Positive operators on three qubits: is AB + BA ≥ 0?

X, Y, Z are Pauli matrices, and a string is a product of them. Show that A and B are nonnegative, and decide whether AB + BA ≥ 0, as it would be for numbers.
  (a) A = 9 + 4Z₁X₂ − 4X₂X₃ − 2Z₂Z₃; B = 6 − 3X₁Z₂ + Z₁X₃ − 4Y₁Y₃
  (b) A = 6 − Z₁X₂ + 2X₂X₃ + 3Z₂Z₃; B = 8 − 3X₁Z₂ − 4Z₁X₃ + 3Y₁Y₃
  (c) A = 6 − Z₁X₂ − X₂X₃ − 4Z₂Z₃; B = 7 − 3X₁Z₂ + 4Z₁X₃ + 2Y₁Y₃
  (d) A = 9 + 4Z₁X₂ − 3X₂X₃ + 3Z₂Z₃; B = 4 + X₁Z₂ − Z₁X₃ + 2Y₁Y₃

Bounds are rounded outwards (lower ones down, upper ones up).

(a) A sum Σ aP of mutually anticommuting strings squares to Σ a², so it is at least −√(Σ a²). Splitting the terms into such groups,
  4Z₁X₂ − 2Z₂Z₃ ≥ −√(16 + 4) = −2√5
  −4X₂X₃ ≥ −4
and A ≥ 5 − 2√5 ≥ 0.52. Likewise
  −3X₁Z₂ − 4Y₁Y₃ ≥ −√(9 + 16) = −5
  Z₁X₃ ≥ −1
and B ≥ 0. If A and B commuted, that would settle it. But AB − BA = 32iX₁X₂Y₃ − 24iX₁Y₂X₃ + 32iY₁X₂Z₃ − 4iZ₁Z₂Y₃ − 16iY₁Z₂X₃.

Anticommuting pairs drop out of the symmetric product: AB + BA = 108 − 24Y₁Y₂ − 40X₂X₃ + 40Z₁X₂ + 12X₁Z₃ − 24Z₂Z₃ − 54X₁Z₂ + 18Z₁X₃ − 72Y₁Y₃. The question is whether M = AB + BA = 108 + 2H is nonnegative, where H = −12Y₁Y₂ − 20X₂X₃ + 20Z₁X₂ + 6X₁Z₃ − 12Z₂Z₃ − 27X₁Z₂ + 9Z₁X₃ − 36Y₁Y₃.

Take the state (unnormalized, with Z = 1 on ↑):
  2|↑↑↑⟩ − 5|↑↓↑⟩ + 4|↑↓↓⟩ + 4|↓↑↑⟩ + 3|↓↑↓⟩ + 6|↓↓↑⟩ + 5|↓↓↓⟩ on sites 1, 2 and 3, with ⟨X₁Z₂⟩ = 36/131, ⟨X₁Z₃⟩ = −84/131, ⟨Y₁Y₂⟩ = −40/131, ⟨Y₁Y₃⟩ = 86/131, ⟨Z₁X₂⟩ = −98/131, ⟨Z₁X₃⟩ = −124/131, ⟨X₂X₃⟩ = 92/131, ⟨Z₂Z₃⟩ = −9/131
This gives ⟨H⟩ = −12·(−40/131) − 20·(92/131) + 20·(−98/131) + 6·(−84/131) − 12·(−9/131) − 27·(36/131) + 9·(−124/131) − 36·(86/131) = −8900/131 ≤ −67.9389. Then ⟨M⟩ = 108 + 2·(−8900/131) = −3652/131 ≤ −27.8778, so the inequality is false. M's least eigenvalue (uncertified) is about −28.199.

(b) Grouping the terms,
  −Z₁X₂ + 3Z₂Z₃ ≥ −√(1 + 9) = −√10
  2X₂X₃ ≥ −2
and A ≥ 4 − √10 ≥ 0.83. Likewise
  −3X₁Z₂ − 4Z₁X₃ ≥ −√(9 + 16) = −5
  3Y₁Y₃ ≥ −3
and B ≥ 0. But AB − BA = 6iX₁X₂Y₃ + 12iX₁Y₂X₃ + 12iY₁X₂Z₃ − 24iZ₁Z₂Y₃ − 18iY₁Z₂X₃.

Now AB + BA = 96 + 6Y₁Y₂ + 40X₂X₃ − 32Z₁X₂ − 18X₁Z₃ + 48Z₂Z₃ − 36X₁Z₂ − 48Z₁X₃ + 36Y₁Y₃. The question is whether M = AB + BA = 96 + 2H is nonnegative, where H = 3Y₁Y₂ + 20X₂X₃ − 16Z₁X₂ − 9X₁Z₃ + 24Z₂Z₃ − 18X₁Z₂ − 24Z₁X₃ + 18Y₁Y₃.

Take the state:
  |↑↑↑⟩ − |↑↑↓⟩ + 6|↑↓↑⟩ + 2|↑↓↓⟩ + 4|↓↑↓⟩ − 7|↓↓↑⟩ + 2|↓↓↓⟩ on sites 1, 2 and 3, with ⟨X₁Z₂⟩ = 68/111, ⟨X₁Z₃⟩ = −28/37, ⟨Y₁Y₂⟩ = 34/111, ⟨Y₁Y₃⟩ = −20/37, ⟨Z₁X₂⟩ = −8/111, ⟨Z₁X₃⟩ = 50/111, ⟨X₂X₃⟩ = −64/111, ⟨Z₂Z₃⟩ = −31/37
This gives ⟨H⟩ = 3·(34/111) + 20·(−64/111) − 16·(−8/111) − 9·(−28/37) + 24·(−31/37) − 18·(68/111) − 24·(50/111) + 18·(−20/37) = −2010/37 ≤ −54.3243. Then ⟨M⟩ = 96 + 2·(−2010/37) = −468/37 ≤ −12.6486, so the inequality is false. M's least eigenvalue is about −12.804.

(c) Grouping the terms,
  −Z₁X₂ − 4Z₂Z₃ ≥ −√(1 + 16) = −√17
  −X₂X₃ ≥ −1
and A ≥ 5 − √17 ≥ 0.87. Likewise
  −3X₁Z₂ + 4Z₁X₃ ≥ −√(9 + 16) = −5
  2Y₁Y₃ ≥ −2
and B ≥ 0. But AB − BA = 4iX₁X₂Y₃ − 6iX₁Y₂X₃ − 4iY₁X₂Z₃ − 32iZ₁Z₂Y₃ + 16iY₁Z₂X₃.

Now AB + BA = 84 + 6Y₁Y₂ − 22X₂X₃ − 22Z₁X₂ + 24X₁Z₃ − 56Z₂Z₃ − 36X₁Z₂ + 48Z₁X₃ + 24Y₁Y₃. The question is whether M = AB + BA = 84 + 2H is nonnegative, where H = 3Y₁Y₂ − 11X₂X₃ − 11Z₁X₂ + 12X₁Z₃ − 28Z₂Z₃ − 18X₁Z₂ + 24Z₁X₃ + 12Y₁Y₃.

Take the state:
  |↑↑↓⟩ − 2|↑↓↑⟩ + 6|↑↓↓⟩ − 3|↓↑↑⟩ − 2|↓↓↑⟩ − 7|↓↓↓⟩ on sites 1, 2 and 3, with ⟨X₁Z₂⟩ = 76/103, ⟨X₁Z₃⟩ = 92/103, ⟨Y₁Y₂⟩ = 26/103, ⟨Y₁Y₃⟩ = −58/103, ⟨Z₁X₂⟩ = 0, ⟨Z₁X₃⟩ = −52/103, ⟨X₂X₃⟩ = 38/103, ⟨Z₂Z₃⟩ = 85/103
This gives ⟨H⟩ = 3·(26/103) − 11·(38/103) + 12·(92/103) − 28·(85/103) − 18·(76/103) + 24·(−52/103) + 12·(−58/103) = −4928/103 ≤ −47.8446. Then ⟨M⟩ = 84 + 2·(−4928/103) = −1204/103 ≤ −11.6893, so the inequality is false. M's least eigenvalue is about −11.827.

(d) Grouping the terms,
  4Z₁X₂ + 3Z₂Z₃ ≥ −√(16 + 9) = −5
  −3X₂X₃ ≥ −3
and A ≥ 1. Likewise
  X₁Z₂ + 2Y₁Y₃ ≥ −√(1 + 4) = −√5
  −Z₁X₃ ≥ −1
and B ≥ 3 − √5 ≥ 0.76. But AB − BA = −16iX₁X₂Y₃ + 6iX₁Y₂X₃ − 12iY₁X₂Z₃ − 6iZ₁Z₂Y₃ − 12iY₁Z₂X₃.

Now AB + BA = 72 + 8Y₁Y₂ − 32X₂X₃ + 38Z₁X₂ + 6X₁Z₃ + 24Z₂Z₃ + 18X₁Z₂ − 18Z₁X₃ + 36Y₁Y₃. The question is whether M = AB + BA = 72 + 2H is nonnegative, where H = 4Y₁Y₂ − 16X₂X₃ + 19Z₁X₂ + 3X₁Z₃ + 12Z₂Z₃ + 9X₁Z₂ − 9Z₁X₃ + 18Y₁Y₃.

Take the state:
  2|↑↑↑⟩ − 5|↑↑↓⟩ − 5|↑↓↑⟩ + 2|↓↑↑⟩ + 3|↓↑↓⟩ + 3|↓↓↑⟩ − |↓↓↓⟩ on sites 1, 2 and 3, with ⟨X₁Z₂⟩ = ⟨X₁Z₃⟩ = 8/77, ⟨Y₁Y₂⟩ = ⟨Y₁Y₃⟩ = −6/11, ⟨Z₁X₂⟩ = ⟨Z₁X₃⟩ = −26/77, ⟨X₂X₃⟩ = 64/77, ⟨Z₂Z₃⟩ = −59/77
This gives ⟨H⟩ = 4·(−6/11) − 16·(64/77) + 19·(−26/77) + 3·(8/77) + 12·(−59/77) + 9·(8/77) − 9·(−26/77) + 18·(−6/11) = −2820/77 ≤ −36.6233. Then ⟨M⟩ = 72 + 2·(−2820/77) = −96/77 ≤ −1.2467, so the inequality is false. M's least eigenvalue is about −1.282.